Linear H₄³⁺ along a magnetic field of 4.7e7 T

Nuclei of charges 1, 1, 1 and 1 are fixed on the z axis at −0.45, −0.15, 0.15 and 0.45, at distances r₁, r₂, r₃ and r₄ from the electron. In atomic units the nonrelativistic electron has H = ½(p + A)² − 100 − 1/r₁ − 1/r₂ − 1/r₃ − 1/r₄, with A = 100(−y, x, 0), so B = 200, and the lowest Landau level is at 0. In the 3D continuum, enclose E, the lowest level with L_z = −1.

Bounds, including those on constants and percentages, are rounded outwards (lower ones down, upper ones up), as are the least and greatest depths. Gaps and percentages come from the printed numbers.

A share 0.14 of p²/2 holds the united charge's level n = 2 at −2/0.14, and lowers the Landau level by 200(1 − √0.86) ≈ 14.53, so E ≥ −28.9.

The Landau level n costs 200n. Let Vₙ(z) be the attraction's element between levels 0 and n. A unit charge at the origin has V₀ = 10·[(1 − 2ζ²)g + 2ζ]/2, with ζ = 10·|z| and g = √π exp(ζ²) erfc ζ. That peaks at ½√(100π) ≤ 8.87, where (Vₙ/V₀)² = 1/8, 3/64 and 25/1024 for n = 1, 2, 3, and falls as 1/|z| − 0.01/|z|³. On n ≥ 1, a computed matrix norm gives 1/r ≤ 0.73n√B, so the attraction uses at most 4·0.73/√200 ≤ 0.21 of those levels' cost. Completing the square on them puts E between the lowest levels of the 1D wells V₀ (of all the nuclei) and
  W = V₀ + Y/0.79,  Y = Σ Vₙχₙ over all n ≥ 1.
Freezing z gives χₙ = Vₙ/(200n), and Schur's test allows the smoothed χₙ = (200n + ½p_z²)⁻¹Vₙ. The table's Y is summed from unrounded Vₙ.
z | axial attraction | V₀ | V₁ | V₂ | frozen Y | smoothed Y
0 | 17.8 | 14.3 | 1.53 | 0.41 | 0.012 | 0.015
0.15 | ∞ | 16.5 | 3.51 | 2.0 | 0.079 | 0.061
0.3 | 16.9 | 13.5 | 1.49 | 0.40 | 0.011 | 0.014
0.45 | ∞ | 14.6 | 3.35 | 1.9 | 0.073 | 0.055
0.475 | 45.8 | 13.9 | 2.95 | 1.6 | 0.053 | 0.044
0.5 | 25.4 | 12.9 | 2.32 | 1.1 | 0.031 | 0.029
0.55 | 14.9 | 11.0 | 1.34 | 0.47 | 0.0096 | 0.011
0.65 | 9.16 | 8.22 | 0.488 | 0.095 | 0.0012 | 0.0015
0.95 | 4.87 | 4.77 | 0.0686 | 0.0034 | 2.4e-5 | 2.6e-5
2.45 | 1.66 | 1.66 | 0.00214 | 7.6e-6 | 2.3e-8 | 2.3e-8

The nodes of u″ = −q²u, q² = 2(depth + ε), count the levels below ε. Take ε = −13.6 with the frozen W's greatest depth in each step, and ε = −12.2 with V₀'s least. Start from u′(0) = 0, by symmetry, and carry q and u′/u unrounded.
z | greatest | q | final u′/u | least | q | final u′/u
0 to 0.07 | 15.1 | 1.73 | −0.211 | 14.2 | 2.00 | −0.282
0.07 to 0.11 | 16 | 2.19 | −0.407 | 14.9 | 2.32 | −0.504
0.11 to 0.17 | 16.7 | 2.49 | −0.801 | 15.9 | 2.72 | −0.982
0.17 to 0.21 | 16.4 | 2.37 | −1.06 | 15.1 | 2.41 | −1.26
0.21 to 0.25 | 15.2 | 1.79 | −1.24 | 14.1 | 1.95 | −1.49
0.25 to 0.35 | 14.2 | 1.10 | −1.56 | 13.4 | 1.55 | −2.04
0.35 to 0.43 | 14.7 | 1.48 | −1.98 | 13.5 | 1.61 | −2.69
0.43 to 0.5 | 14.8 | 1.55 | −2.50 | 12.9 | 1.18 | −3.44
0.5 to 0.57 | 13 | 1.10i | −2.92 | 10.2 | 2.00i | −4.16
0.57 to 0.69 | 10.3 | 2.57i | −3.26 | 7.46 | 3.08i | −5.88
Beyond 0.69 the depths 7.48 and 0 add a node if u′/u < −3.50 and −4.94. With 0 and 1 nodes in z > 0, −13.6 ≤ E ≤ −12.2.

With fine steps, and χ₁ to χ_N smoothed and used in the trial f(z)(|0⟩ + Σχₙ|n⟩):
N | lower | upper | gap/binding | seconds
0 | −12.946 | −12.905 | 0.32% | 0.7
1 | −12.944 | −12.928 | 0.12% | 0.6
3 | −12.943 | −12.931 | 0.093% | 0.6
10 | −12.943 | −12.932 | 0.085% | 0.7
40 | −12.943 | −12.932 | 0.085% | 0.7
Relative gaps use the electron's binding energy at the best upper bound, 12.932, or about 352 eV. The adiabatic approximation, which keeps V₀ alone, has its level between −12.907 and −12.905. So the fine steps account for a gap of at most 0.016%, and that approximation misses between 0.19% and 0.30% of the binding. The binding energy is overstated 2.2 times by the shared kinetic energy.

The adiabatic state has ⟨V₀⟩ ≈ 14.2 and √⟨z²⟩ ≈ 0.311 (uncertified), and rms distance from the axis √(4/200) ≈ 0.141.

At spacing R the nuclei repel with (13/3)/R:
R | E from | to | total from | to
0.075 | −18.47 | −18.41 | 39.30 | 39.37
0.15 | −16.40 | −16.36 | 12.48 | 12.53
0.225 | −14.50 | −14.48 | 4.75 | 4.78
0.3 | −12.95 | −12.93 | 1.49 | 1.52
0.45 | −10.67 | −10.65 | −1.05 | −1.02
0.6 | −9.12 | −9.11 | −1.90 | −1.88
1.2 | −6.09 | −6.08 | −2.48 | −2.46
These points don't bracket a minimum. A lone H with L_z = −1 has its lowest level between −3.35 and −3.34, below every total here.